Density-matrix bounds for CH₃SeH as its C–H1 and C–H3 bonds stretch, (6e, 6o)

The model geometry is Cs, with these bond lengths in Å: C–Se 1.95; C–H1, C–H3 1.09; C–H2 1.09; Se–H4 1.47. Angles: H2–C–Se 106°, H1–C–Se 111°, H4–Se–C 95°. Dihedrals: H1–C–Se–H4 62°, H2–C–Se–H4 180°. From there C–H1 and C–H3 are set to r = 0.9, 1.09, 1.3, 1.6, 1.9, 2.2 and 2.7 Å, the pieces moving rigidly. At each point H is the Coulomb Hamiltonian of 6 electrons in the 6 natural orbitals of a ¹A′ CASSCF/cc-pVDZ solution, with 19 inner orbitals (14 a′, 5 a″) kept full. This finite model is defined by its integrals in double precision, and its lower bounds say nothing about the continuum.

Orbitals at 1.09 Å (Cs labels; main atomic weights):
1 (a′): σ(C–H1, C–H3); H1/H3 1s 43%, C 2p 32%
2 (a″): σ(C–H1, C–H3); C 2p 55%, H1/H3 1s 43%
3 (a′): σ(Se–H4); Se 4p 53%, H4 1s 44%
4 (a′): σ*(Se–H4); H4 1s 48%, Se 4p 42%
5 (a′): σ*(C–H1, C–H3); H1/H3 1s 52%, C 2s 25%
6 (a″): σ*(C–H1, C–H3); H1/H3 1s 55%, C 2p 40%

E(r) is H's lowest singlet eigenvalue, in millihartree (mEh) from −2440.003 hartree. The correlation energy will mean its depth below the restricted Hartree–Fock solution of H that is reached from Φ, the closed-shell determinant of these orbitals with most weight in that state. How do the lower bounds hold up along this path, and do MP2 or coupled cluster fall below them?

Energy bounds are rounded outwards (lower ones down, upper ones up), and MP2, CCSD and CCSD(T) energies towards E. The bounds' gaps, and the percentages that follow, come from the printed numbers.

⟨H⟩ is linear in the one- and two-electron density matrices (the moments), so its minimum under conditions that every state obeys is a lower bound, here certified in interval arithmetic. The minimizing moments are called the optimum. With annihilators a, occupations n = a†a and their total N, ⟨B†B⟩ ≥ 0 for any linear combination B of monomials aa (D), a†a† (Q) or a†a (G). For aaa (T1) or a†aa (T2), the three-electron terms cancel in ⟨B†B + BB†⟩ ≥ 0. The moments are spin-invariant, and obey the sum rules ⟨X(N − 6)⟩ = ⟨XS_z⟩ = 0 for X = 1 or a†a.

Full CI gives the trial state Ψ (¹A′), which is numerically exact, so the gaps below are the lower bounds' own slack.
r | natural occupations | weight of Φ | correlation energy | E ≤
0.9 Å | 1.99 1.99 1.97 0.03 0.01 0.01 | 0.98 | 41.5 | 28.414
1.09 Å | 1.98 1.98 1.97 0.03 0.02 0.02 | 0.97 | 51.0 | −50.726
1.3 Å | 1.97 1.97 1.96 0.04 0.03 0.03 | 0.95 | 64.2 | −20.732
1.6 Å | 1.97 1.93 1.91 0.09 0.07 0.03 | 0.91 | 89.2 | 71.300
1.9 Å | 1.97 1.85 1.81 0.20 0.15 0.03 | 0.82 | 123 | 153.250
2.2 Å | 1.97 1.73 1.64 0.38 0.26 0.03 | 0.70 | 167 | 207.868
2.7 Å | 1.97 1.63 1.24 0.76 0.36 0.03 | 0.47 | 237 | 248.797

Lower bounds, with each gap as a share of the correlation energy:
r | DQ | DQG | DQG+T1 | DQG+T1+T2
0.9 Å | −18.4 (113%) | 27.680 (1.8%) | 28.352 (0.15%) | 28.408 (0.014%)
1.09 Å | −108.0 (112%) | −51.727 (2.0%) | −50.846 (0.24%) | −50.736 (0.020%)
1.3 Å | −90.2 (108%) | −22.030 (2.0%) | −20.951 (0.34%) | −20.751 (0.030%)
1.6 Å | −23.0 (106%) | 69.462 (2.1%) | 70.937 (0.41%) | 71.265 (0.039%)
1.9 Å | 24.0 (105%) | 150.53 (2.2%) | 152.833 (0.34%) | 153.192 (0.047%)
2.2 Å | 13.9 (116%) | 204.57 (2.0%) | 207.485 (0.23%) | 207.812 (0.034%)
2.7 Å | −19 (113%) | 246.68 (0.89%) | 248.584 (0.090%) | 248.776 (0.0089%)
mean seconds | 0.05 | 0.09 | 0.2 | 0.7

Next is the DQG optimum, uncertified. An eigenvalue is the least value of a condition's mean square over B with coefficients of norm 1 (– if above −10⁻⁵).
r | DQG gap | largest difference from Ψ's occupations | T1 eigenvalue | T2 eigenvalue | gap closed by T1
0.9 Å | 0.734 | 0.0007 | −0.0019 | −0.0058 | 92%
1.09 Å | 1.001 | 0.0014 | −0.0023 | −0.0075 | 88%
1.3 Å | 1.298 | 0.0031 | −0.0030 | −0.0061 | 83%
1.6 Å | 1.838 | 0.0054 | −0.0053 | −0.0086 | 80%
1.9 Å | 2.72 | 0.0092 | −0.011 | −0.018 | 85%
2.2 Å | 3.298 | 0.021 | −0.023 | −0.038 | 88%
2.7 Å | 2.117 | 0.013 | −0.022 | −0.028 | 90%

At 1.09 Å, Ψ has the leading weights |222000⟩ 0.968, |220200⟩ 0.013, |112011⟩ 0.0076 (digits are occupations of that point's natural orbitals, in order). The DQG optimum violates T1, for example on orbitals 1, 2 [σ(C–H1, C–H3)], 3 [σ(Se–H4)] and 5, 6 [σ*(C–H1, C–H3)]. Take B₁ = a₆↓a₃↑a₂↑ and B₂ = a₅↓a₃↑a₁↑ (braces are anticommutators).
rounded mean of | Ψ | DQG
{B₁†, B₁} = n₂↑n₃↑n₆↓ + (1−n₂↑)(1−n₃↑)(1−n₆↓) = 1 − n₂↑ − n₃↑ − n₆↓ + n₂↑n₃↑ + n₂↑n₆↓ + n₃↑n₆↓ | 0.0032 | 0.0059
{B₂†, B₂} = n₁↑n₃↑n₅↓ + (1−n₁↑)(1−n₃↑)(1−n₅↓) | 0.0041 | −0.0004
{B₁†, B₂} = [n₃↑ + (1−n₃↑)]a†₂↑a†₆↓a₅↓a₁↑ = a†₂↑a†₆↓a₅↓a₁↑ | −0.0031 | −0.0028
The last column's −0.0004 for B₂ is already impossible, and the cross term makes it worse. For B = B₁ + 2B₂, ⟨B†B + BB†⟩ = 0.0059 − 4×0.0004 − 4×0.0028 = −0.0069, against 0.0072 in Ψ. Alone, this 2×2 block gives E ≥ −51.724, closing 0.3% of the gap.

That optimum also violates T2, for example on orbitals 1 [σ(C–H1, C–H3)], 4 [σ*(Se–H4)] and 5 [σ*(C–H1, C–H3)]. For B = a†₄↑a₅↑a₁↑, {B†, B} = n₁↑(1−n₄↑)n₅↑ + (1−n₁↑)n₄↑(1−n₅↑) = n₄↑ − n₁↑n₄↑ + n₁↑n₅↑ − n₄↑n₅↑ has the mean 0.0030 in Ψ, but −0.0010 in that optimum. Alone, this inequality gains next to nothing.

At 2.2 Å, where the DQG gap is largest in mEh, Ψ has the leading weights |222000⟩ 0.698, |211110⟩ 0.120, |220200⟩ 0.056. The DQG optimum violates T1, for example on orbitals 2, 3 [σ(C–H1, C–H3)] and 4, 5 [σ*(C–H1, C–H3)]. Take B₁ = a₃↑a₂↓a₂↑, B₂ = a₄↓a₄↑a₃↑ and B₃ = a₅↓a₅↑a₃↑.
rounded mean of | Ψ | DQG
{B₁†, B₁} = n₂↑n₂↓n₃↑ + (1−n₂↑)(1−n₂↓)(1−n₃↑) = 1 − n₂↑ − n₂↓ − n₃↑ + n₂↑n₂↓ + n₂↑n₃↑ + n₂↓n₃↑ | 0.729 | 0.731
{B₂†, B₂} = n₃↑n₄↑n₄↓ + (1−n₃↑)(1−n₄↑)(1−n₄↓) | 0.084 | 0.104
{B₃†, B₃} = n₃↑n₅↑n₅↓ + (1−n₃↑)(1−n₅↑)(1−n₅↓) | 0.062 | 0.047
{B₁†, B₂} = [n₃↑ + (1−n₃↑)]a†₂↑a†₂↓a₄↓a₄↑ = a†₂↑a†₂↓a₄↓a₄↑ | −0.207 | −0.248
{B₁†, B₃} = [n₃↑ + (1−n₃↑)]a†₂↑a†₂↓a₅↓a₅↑ = a†₂↑a†₂↓a₅↓a₅↑ | −0.095 | −0.077
{B₂†, B₃} = [n₃↑ + (1−n₃↑)]a†₄↑a†₄↓a₅↓a₅↑ = a†₄↑a†₄↓a₅↓a₅↑ | 0.061 | 0.073
For B = B₁ + 3B₂ − 3B₃, the last column gives ⟨B†B + BB†⟩ = 0.731 + 9×0.104 + 9×0.047 − 6×0.248 + 6×0.077 − 18×0.073 = −0.250, against 0.273 in Ψ. Alone, this 3×3 block gives E ≥ 204.97, closing 12% of the gap.

That optimum also violates T2, for example on orbitals 3 [σ(C–H1, C–H3)] and 4, 5 [σ*(C–H1, C–H3)]. Take B₁ = a†₃↓a₅↑a₄↑ and B₂ = a†₄↓a₅↑a₃↑.
rounded mean of | Ψ | DQG
{B₁†, B₁} = (1−n₃↓)n₄↑n₅↑ + n₃↓(1−n₄↑)(1−n₅↑) = n₃↓ − n₃↓n₄↑ − n₃↓n₅↑ + n₄↑n₅↑ | 0.730 | 0.720
{B₂†, B₂} = n₃↑(1−n₄↓)n₅↑ + (1−n₃↑)n₄↓(1−n₅↑) | 0.062 | 0.043
{B₁†, B₂} = −[n₅↑ + (1−n₅↑)]a†₄↑a†₄↓a₃↓a₃↑ = −a†₄↑a†₄↓a₃↓a₃↑ | 0.210 | 0.195
In the last column the cross term's size exceeds the Cauchy–Schwarz limit √(0.720×0.043) = 0.176. For B = B₁ − 3B₂, ⟨B†B + BB†⟩ = 0.720 + 9×0.043 − 6×0.195 = −0.063, against 0.028 in Ψ. Alone, this 2×2 block gives E ≥ 204.66, closing 2.7% of the gap.

At 2.7 Å, Ψ has the leading weights |222000⟩ 0.474, |220200⟩ 0.206, |211110⟩ 0.206. The DQG optimum violates T1, for example on orbitals 2, 3 [σ(C–H1, C–H3)] and 4, 5 [σ*(C–H1, C–H3)]. Take B₁ = a₅↑a₂↓a₂↑, B₂ = a₄↓a₄↑a₃↑ and B₃ = a₅↑a₄↑a₂↓, with {B₁†, B₂} = 0.
rounded mean of | Ψ | DQG
{B₁†, B₁} = n₂↑n₂↓n₅↑ + (1−n₂↑)(1−n₂↓)(1−n₅↑) = 1 − n₂↑ − n₂↓ − n₅↑ + n₂↑n₂↓ + n₂↑n₅↑ + n₂↓n₅↑ | 0.034 | 0.041
{B₂†, B₂} = n₃↑n₄↑n₄↓ + (1−n₃↑)(1−n₄↑)(1−n₄↓) | 0.034 | 0.037
{B₃†, B₃} = n₂↓n₄↑n₅↑ + (1−n₂↓)(1−n₄↑)(1−n₅↑) | 0.021 | 0.014
{B₁†, B₃} = −[n₂↓n₅↑ − (1−n₂↓)(1−n₅↑)]a†₂↑a₄↑ = (1 − n₂↓ − n₅↑)a†₂↑a₄↑ | 0.023 | 0.027
{B₂†, B₃} = [n₄↑ + (1−n₄↑)]a†₃↑a†₄↓a₅↑a₂↓ = a†₃↑a†₄↓a₅↑a₂↓ | 0.009 | 0.021
For B = B₁ + B₂ − 2B₃, the last column gives ⟨B†B + BB†⟩ = 0.041 + 0.037 + 4×0.014 − 4×0.027 − 4×0.021 = −0.058, against 0.024 in Ψ. Alone, this 3×3 block, the better of two tried, gives E ≥ 246.830, closing 7.1% of the gap.

MP2, CCSD (iterated from the CISD amplitudes) and CCSD(T) are floating-point values for the same H, on the restricted Hartree–Fock solution that Φ relaxes to. A value below a lower bound is marked with the first rung that shows it. Unmarked values lie above E.
r | HOMO–LUMO gap (hartree) | MP2 | CCSD | CCSD(T)
0.9 Å | 0.94 | 41.0 | 28.425 | 28.420
1.09 Å | 0.94 | −34.3 | −50.689 | −50.709
1.3 Å | 0.90 | 1.7 | −20.629 | −20.685
1.6 Å | 0.66 | 106.2 | 71.70 | 71.478
1.9 Å | 0.46 | 206.8 | 154.79 | 153.79
2.2 Å | 0.33 | 286.3 | 213.0 | 209.11
2.7 Å | 0.18 | 354.9 | 242.4 < DQG | 238.0 < DQG
CCSD is below this H's exact energy at 2.7 Å, by at least 248.776 − 242.4 = 6.376 mEh (2.7% of the correlation energy). CCSD(T) is below this H's exact energy at 2.7 Å, by at least 248.776 − 238.0 = 10.776 mEh (4.5% of the correlation energy).

One point's lower bound and another's upper bound enclose E(2.7 Å) − E(1.09 Å), which the trial energies put at 299.523.
conditions | at least | at most | width over that
DQG | 246.68 − (−50.726) = 297.406 | 248.797 − (−51.727) = 300.524 | 1.0%
DQG+T1 | 248.584 − (−50.726) = 299.31 | 248.797 − (−50.846) = 299.643 | 0.11%
DQG+T1+T2 | 248.776 − (−50.726) = 299.502 | 248.797 − (−50.736) = 299.533 | 0.010%
DQG proves that 1.09 Å is the lowest of these points in this orbital space, whereas DQ cannot rule out 1.3 Å.